Local energies of the spin-1 XYZ J₁–J₂ chain

Each site n ∈ ℤ has a spin Sₙ of length 1 (ħ = 1), and

H = Σₙ [−SˣₙSˣₙ₊₁ − 0.5 (SʸₙSʸₙ₊₁ + SʸₙSʸₙ₊₂) − 2 (SᶻₙSᶻₙ₊₁ + SᶻₙSᶻₙ₊₂) − SˣₙSˣₙ₊₂].

Bound the ground-state energy per site, e, by Barta's inequality with Jastrow functions.

Bounds are rounded outwards (lower ones down, upper ones and ⟨H⟩ up), but a fraction's decimal after ≈ is rounded to the nearest. Gaps come from the printed bounds.

No off-diagonal element in the z basis is positive. The ground state is then nonnegative, so for any ψ > 0, e is an average of the local energy Hψ/ψ per site over configurations, and at least its minimum. For spins of length s and z component m, put ψ = φ Π √binomial(2s, s + m). A step from m to m ± 1 then contributes s ∓ m in place of a square root. In patterns, +, 0 and − are m = 1, 0 and −1.

For φ = 1 the local energy is −5 on the repeated pattern +, −2 on 0, −2.75 on +0, −3 on ++0 and −3.5 on +++0, and a search of all patterns finds nothing lower than −5.

For φ = Πₙ u^((Sᶻₙ)²), lowering Sᶻₙ and lowering Sᶻₙ₊₁ multiplies φ by u^(−2Sᶻₙ − 2Sᶻₙ₊₁ + 2); lowering Sᶻₙ and raising Sᶻₙ₊₁, by u^(−2Sᶻₙ + 2Sᶻₙ₊₁ + 2); lowering Sᶻₙ and lowering Sᶻₙ₊₂, by u^(−2Sᶻₙ − 2Sᶻₙ₊₂ + 2); lowering Sᶻₙ and raising Sᶻₙ₊₂, by u^(−2Sᶻₙ + 2Sᶻₙ₊₂ + 2) (with the values before the move).

pattern | local energy | at u = 16/11
+ | −4 − u⁻² | −4.4727
0 | −2u² | −4.2314
+0 | −2 − 0.25u⁻² − 0.5u² | −3.1760
+− | −2u⁻² | −0.9453
+++0 | −3 − 0.5u⁻² | −3.2363

Each piece of the local energy depends on at most three consecutive spins, so a configuration is a path through overlapping words, and the lowest is a cycle. The table shows a few, including the lowest from a search of them all, the pattern +, so e ≥ −1145/256 ≈ −4.4727.

For φ = Πₙ u^((Sᶻₙ)²) v^(SᶻₙSᶻₙ₊₁), lowering Sᶻₙ and lowering Sᶻₙ₊₁ multiplies φ by u^(−2Sᶻₙ − 2Sᶻₙ₊₁ + 2) v^(−Sᶻₙ₋₁ − Sᶻₙ − Sᶻₙ₊₁ − Sᶻₙ₊₂ + 1); lowering Sᶻₙ and raising Sᶻₙ₊₁, by u^(−2Sᶻₙ + 2Sᶻₙ₊₁ + 2) v^(−Sᶻₙ₋₁ + Sᶻₙ − Sᶻₙ₊₁ + Sᶻₙ₊₂ − 1); lowering Sᶻₙ and lowering Sᶻₙ₊₂, by u^(−2Sᶻₙ − 2Sᶻₙ₊₂ + 2) v^(−Sᶻₙ₋₁ − 2Sᶻₙ₊₁ − Sᶻₙ₊₃); lowering Sᶻₙ and raising Sᶻₙ₊₂, by u^(−2Sᶻₙ + 2Sᶻₙ₊₂ + 2) v^(−Sᶻₙ₋₁ + Sᶻₙ₊₃).

pattern | local energy | at u = 10/7, v = 3/2
+ | −4 − 0.5(u⁻²v⁻⁴ + u⁻²v⁻³) | −4.1210
0 | −0.75u²v⁻¹ − u² − 0.25u²v | −3.8265
+0 | −1 − 0.25(u⁻² + v⁻¹) − 0.75v − 0.0625(u²v⁻⁴ + u²v⁴) − 0.375u² | −3.8504
+− | −1.5u⁻²v³ − 0.5u⁻²v⁴ | −3.7209

With words of five spins, the search finds no cycle below the pattern +, so e ≥ −1669/405 ≈ −4.1210.

For φ = Πₙ u^((Sᶻₙ)²) v^(SᶻₙSᶻₙ₊₁) w^(SᶻₙSᶻₙ₊₂), lowering Sᶻₙ and lowering Sᶻₙ₊₁ multiplies φ by u^(−2Sᶻₙ − 2Sᶻₙ₊₁ + 2) v^(−Sᶻₙ₋₁ − Sᶻₙ − Sᶻₙ₊₁ − Sᶻₙ₊₂ + 1) w^(−Sᶻₙ₋₂ − Sᶻₙ₋₁ − Sᶻₙ₊₂ − Sᶻₙ₊₃); lowering Sᶻₙ and raising Sᶻₙ₊₁, by u^(−2Sᶻₙ + 2Sᶻₙ₊₁ + 2) v^(−Sᶻₙ₋₁ + Sᶻₙ − Sᶻₙ₊₁ + Sᶻₙ₊₂ − 1) w^(−Sᶻₙ₋₂ + Sᶻₙ₋₁ − Sᶻₙ₊₂ + Sᶻₙ₊₃); lowering Sᶻₙ and lowering Sᶻₙ₊₂, by u^(−2Sᶻₙ − 2Sᶻₙ₊₂ + 2) v^(−Sᶻₙ₋₁ − 2Sᶻₙ₊₁ − Sᶻₙ₊₃) w^(−Sᶻₙ₋₂ − Sᶻₙ − Sᶻₙ₊₂ − Sᶻₙ₊₄ + 1); lowering Sᶻₙ and raising Sᶻₙ₊₂, by u^(−2Sᶻₙ + 2Sᶻₙ₊₂ + 2) v^(−Sᶻₙ₋₁ + Sᶻₙ₊₃) w^(−Sᶻₙ₋₂ + Sᶻₙ − Sᶻₙ₊₂ + Sᶻₙ₊₄ − 1).

pattern | local energy | at u = 3/2, v = 3/2, w = 3/2
+ | −4 − 0.5(u⁻²v⁻⁴w⁻³ + u⁻²v⁻³w⁻⁴) | −4.02601
0 | −0.75(u²v⁻¹ + u²w⁻¹) − 0.25(u²w + u²v) | −3.9375
+0 | −1 − 0.25(u⁻²w⁻³ + v⁻¹w⁻²) − 0.75vw⁻² − 0.0625(u²v⁻⁴w + u²v⁴w) − 0.375u²w⁻¹ | −3.2790
+− | −1.5u⁻²v³w⁻⁴ − 0.5u⁻²v⁴w⁻³ | −0.7778
+00 | −(1/6)(v⁻¹ + w⁻¹) − 0.5(w + v) − (1/24)(u²v⁻²w⁻¹ + u²v⁻¹w⁻² + u²v²w³ + u²v³w²) − 0.25(u²v⁻¹ + u²w⁻¹) | −3.9516

With words of seven spins, the search finds no cycle below the pattern +, so e ≥ −4.0261.

A matrix-product state of bond dimension 16 gives e ≤ −4.0113. Each row below optimizes one factor for every product of z components of its type and of even degree. The factors printed above were simplified, so a row of the same type can do better. A gap is the distance to −4.0113 as a fraction of |e| ≈ 4.0113.

products | factors | e ≥ | gap | some lowest patterns | ⟨H⟩ in ψ | time
one site | 1 | −4.450 | 11% | +, 0 | −1.711 | 0.01 s
pairs, distance ≤ 1 | 2 | −4.099 | 2.2% | +, +0, +− | −2.456 | 0.02 s
pairs, distance ≤ 2 | 3 | −4.0208 | 0.24% | +, +0, +00 | −3.756 | 0.07 s
pairs, distance ≤ 3 | 4 | −4.0154 | 0.10% | +, −, +0 | −3.887 | 0.3 s
degree ≤ 4, distance ≤ 2 | 8 | −4.0181 | 0.17% | +, 0, − | −3.804 | 0.1 s
degree ≤ 4, distance ≤ 3 | 17 | −4.0145 | 0.080% | +, 0, − | −3.874 | 1 s

So local energies and that state give −4.0145 ≤ e ≤ −4.0113. The lower bound comes from the optimized factors of the row “degree ≤ 4, distance ≤ 3”, by a separate certificate that is not printed. For comparison, locally translation-invariant density matrices on four spins give e ≥ −4.0211 (0.06 s), a gap of 0.0098, which is 3.1 times wider than the 0.0032 of local energies.